Three protons and four neutrons in the 0g9/2 shell with a delta force: bounds on the lowest I = 41/2, T = 1/2 level

Three protons and four neutrons occupy one j = 9/2 orbit, a finite basis of 20 states, as in the simplest model of ⁸⁷Tc on a ⁸⁰Zr core. In MeV,
H = −2 n₀ − 1.55 n₁ − 0.48 n₂ − 0.67 n₃ − 0.25 n₄ − 0.55 n₅ − 0.15 n₆ − 0.6 n₇ − 0.08 n₈ − 1.09 n₉,
where n_J counts the pairs of angular momentum J = 0, …, 9 (isospin 1 for even J, 0 for odd). The pair energies are those of an attractive contact force whose spin-triplet strength is 1.5 times its singlet strength, scaled and rounded. Bound E, the lowest of the two levels with total spin I = 41/2 and isospin T = 1/2.

Bounds are rounded outwards (lower ones down, upper ones up), and the certificate's collected terms down. Gaps and percentages come from the printed numbers.

⟨H⟩ depends only on the mean n_J ≥ 0, so minimizing it under any conditions that every state obeys bounds E from below. There are 7·6/2 = 21 pairs, so E ≥ 21·(−2) = −42. Written as a sum over pairs, T² fixes Y = n₀ + n₂ + n₄ + n₆ + n₈ at T(T + 1)/2 + 3·7·5/8 = 27/2. Likewise I² fixes X = 2 n₁ + 6 n₂ + 12 n₃ + 20 n₄ + 30 n₅ + 42 n₆ + 56 n₇ + 72 n₈ + 90 n₉ at I(I + 1) + 7·5·j(j + 1) = 1763/4 + 3465/4 = 1307. These sum rules give −18.33, at n₀ = 85/18, n₈ = 79/9 and n₉ = 15/2.

The square of the rank-k multipole operator (k = 2, …, 9) can't be negative. Recoupled into pairs, it is G_k = 7 + 2 Σ R_k(J) n_J ≥ 0, with R_k(J) = −10(−1)^J{9/2 9/2 J; 9/2 9/2 k} (a 6j symbol). The isovector one (k ≥ 1) is G′_k = 21 + 2 (Σ_(J even) − 3 Σ_(J odd)) R_k(J) n_J ≥ 0. The SO(5) quasi-spin Casimir gives n₀ = [(7 − v)(19 − v)/4 + t(t + 1) − 3/4]/10 at seniority v and reduced isospin t. State counting allows (v, t) = (7, 1/2), so n₀ = 0.

Of these 18 inequalities the minimum violates seven. Each step imposes the violated one that raises the bound most. Only the closest runners-up are named, and bounds come from the unrounded minima.
1. Imposing n₀ ≤ 0 gives E ≥ −11.32, at n₂ = 170/33, n₈ = 551/66 and n₉ = 15/2. In its place, G₅ (which was −6.0) would give −15.00, G₃ (which was −6.6) would give −15.60 and G′₃ (which was −10) would give −15.77.
2. G′₁ = 21 − (198 n₀ − 570 n₁ + 174 n₂ − 450 n₃ + 118 n₄ − 234 n₅ + 30 n₆ + 78 n₇ − 90 n₈ + 486 n₉)/99 is −17.3 there. Imposing G′₁ ≥ 0 gives E ≥ −11.23, at n₁ ≈ 1.22, n₂ = 113/32, n₈ = 319/32 and n₉ ≈ 6.28. In its place, G′₃ (which was −4.0) would give −11.27 and G₃ (which was −0.36) would give −11.29.
3. G′₂ = 21 + (66 n₀ − 174 n₁ + 43 n₂ − 69 n₃ + n₄ + 57 n₅ − 32 n₆ + 96 n₇ − 12 n₈ − 108 n₉)/33 is −5.0 there. Imposing G′₂ ≥ 0 gives E ≥ −10.75, at n₁ ≈ 0.937, n₂ = 113/32, n₇ ≈ 0.719, n₈ = 319/32 and n₉ ≈ 5.84. In its place, G₃ (which was −3.4) would give −10.92.
4. G₃ = 7 − (6006 n₀ + 4550 n₁ + 2093 n₂ − 555 n₃ − 2429 n₄ − 2709 n₅ − 1120 n₆ + 1568 n₇ + 2940 n₈ − 1764 n₉)/3003 is −3.6 there. Imposing G₃ ≥ 0 gives E ≥ −10.27, at n₁ ≈ 0.571379, n₂ ≈ 2.66600, n₄ ≈ 1.09820, n₅ ≈ 0.944269, n₈ ≈ 9.73580 and n₉ ≈ 5.98435.
5. G₄ = 7 + (2574 n₀ + 1534 n₁ + 39 n₂ − 1041 n₃ − 1051 n₄ − 51 n₅ + 984 n₆ + 664 n₇ − 1116 n₈ + 324 n₉)/1287 is −0.108 there. Imposing G₄ ≥ 0 gives E ≥ −10.26, at n₁ ≈ 0.56764, n₂ ≈ 2.6810, n₄ ≈ 1.0429, n₅ ≈ 0.94976, n₆ ≈ 0.062862, n₈ ≈ 9.7132 and n₉ ≈ 5.9826. In its place, G′₃ (which was −0.0055) would give −10.27.
6. G′₃ = 21 − (6006 n₀ − 13650 n₁ + 2093 n₂ + 1665 n₃ − 2429 n₄ + 8127 n₅ − 1120 n₆ − 4704 n₇ + 2940 n₈ + 5292 n₉)/3003 is −0.0439 there. Imposing G′₃ ≥ 0 gives E ≥ −10.26, at n₁ ≈ 0.569, n₂ ≈ 2.68, n₄ ≈ 1.05, n₅ ≈ 0.944, n₆ ≈ 0.0630, n₇ ≈ 0.00578, n₈ ≈ 9.71 and n₉ ≈ 5.98.
Now all 18 hold. For a certificate, subtract the conditions with rounded multipliers, collect terms, and give all 21 pairs the lowest coefficient:
H ≥ H − 1.386 (−n₀) − 0.0607 G′₁ − 0.1023 G′₂ − 0.1601 G₃ − 0.03707 G₄ − 0.008195 G′₃ − 0.7785 (Y − 27/2) − 0.007416 (X − 1307)
≥ 15.2271 − 1.2133 n₀ − 1.2138 n₁ − 1.2135 n₂ − 0.8161 n₃ − 1.2135 n₄ − 1.2135 n₅ − 1.2135 n₆ − 1.2135 n₇ − 1.2136 n₈ − 1.2136 n₉
≥ 15.2271 − 21·1.2138 ≥ −10.27. The unrounded certificate, which isn't printed, proves the stronger −10.26.
Leaving out one group at a time, the linear program falls to −12.20 without seniority, to −11.29 without the G′_k, to −10.75 without the odd-rank G_k and to −10.27 without the even-rank G_k.

Trial states in this sector bound E from above. The best I = 41/2, T = 1/2 vector in 5 determinants (10 ms), with n_J ≈ 0, 0, 0.68, 0.38, 1.37, 0.63, 3.23, 1.76, 8.23, 4.73, gives E ≤ −8.62. (A state of greatest G₂ does as well, to two decimals.) The best vector's excess of 1.65 MeV over −10.27 comes from the certificate's terms (multiplier times value in the unrounded state), led by 0.1023·5.74 for G′₂ (36%), 0.1601·3.28 for G₃ (32%), 0.0607·3.28 for G′₁ (12%), 0.3977·0.381 for n₃ (9%) and 0.03707·3.00 for G₄ (7%).

For O of the form a†a†a† (T1) or a†a†a (T2), the three-body terms of O†O + OO† ≥ 0 cancel, which leaves 49 matrix conditions on the n_J, of size ≤ 10. Step 6 violates 16, above all T2 at rank 5/2 and isospin 1/2. That one implies 25 n₀ + 28 n₁ + 16 n₂ − 2 n₃ + 16 n₄ − n₅ + 35 n₆ + 117 n₇ − 26 n₈ − 20 n₉ ≥ 0, where step 6 has −295, and this cut alone gives −9.97. With all 49, a minimum (uncertified) has n_J ≈ 0, 0.40, 1.02, 0.01, 0.97, 0.61, 3.14, 1.62, 8.36, 4.85.
conditions | E ≥ | gap | time
sum rules | −18.33 | 506% | <1 ms
linear program | −10.26 | 85% | 3 ms
+ T1 | −10.25 | 85% | 40 ms
+ T2 | −9.10 | 25% | 0.1 s
Gaps to the upper bound are shares of the 1.92 MeV spread of the pair energies. So −9.10 ≤ E ≤ −8.62 MeV, with the lower bound from the T2 row, whose own certificate isn't printed.

Nearby spins have these numbers of levels, two lower bounds and upper bound.
I | levels | linear program | + T1, T2 | E ≤
31/2 | 18 | −12.84 | −11.69 | −10.20
33/2 | 14 | −12.62 | −11.45 | −10.40
35/2 | 9 | −11.99 | −10.84 | −9.92
37/2 | 6 | −11.74 | −10.57 | −9.92
39/2 | 4 | −10.54 | −9.37 | −8.76
41/2 | 2 | −10.26 | −9.10 | −8.62
43/2 | 1 | −9.94 | −8.82 | −8.06
45/2 | 1 | −9.61 | −8.50 | −8.34
A further trial vector, of unrestricted spin, puts the lowest T = 1/2 level at or below −13.97. Run on all 23 possible spins, listed or not, the linear program leaves I ≤ 25/2 for it, the least bound among the rest being −13.24 at I = 27/2. Adding T1 and T2 leaves I ≤ 17/2, the least bound among the rest being −13.67 at I = 21/2.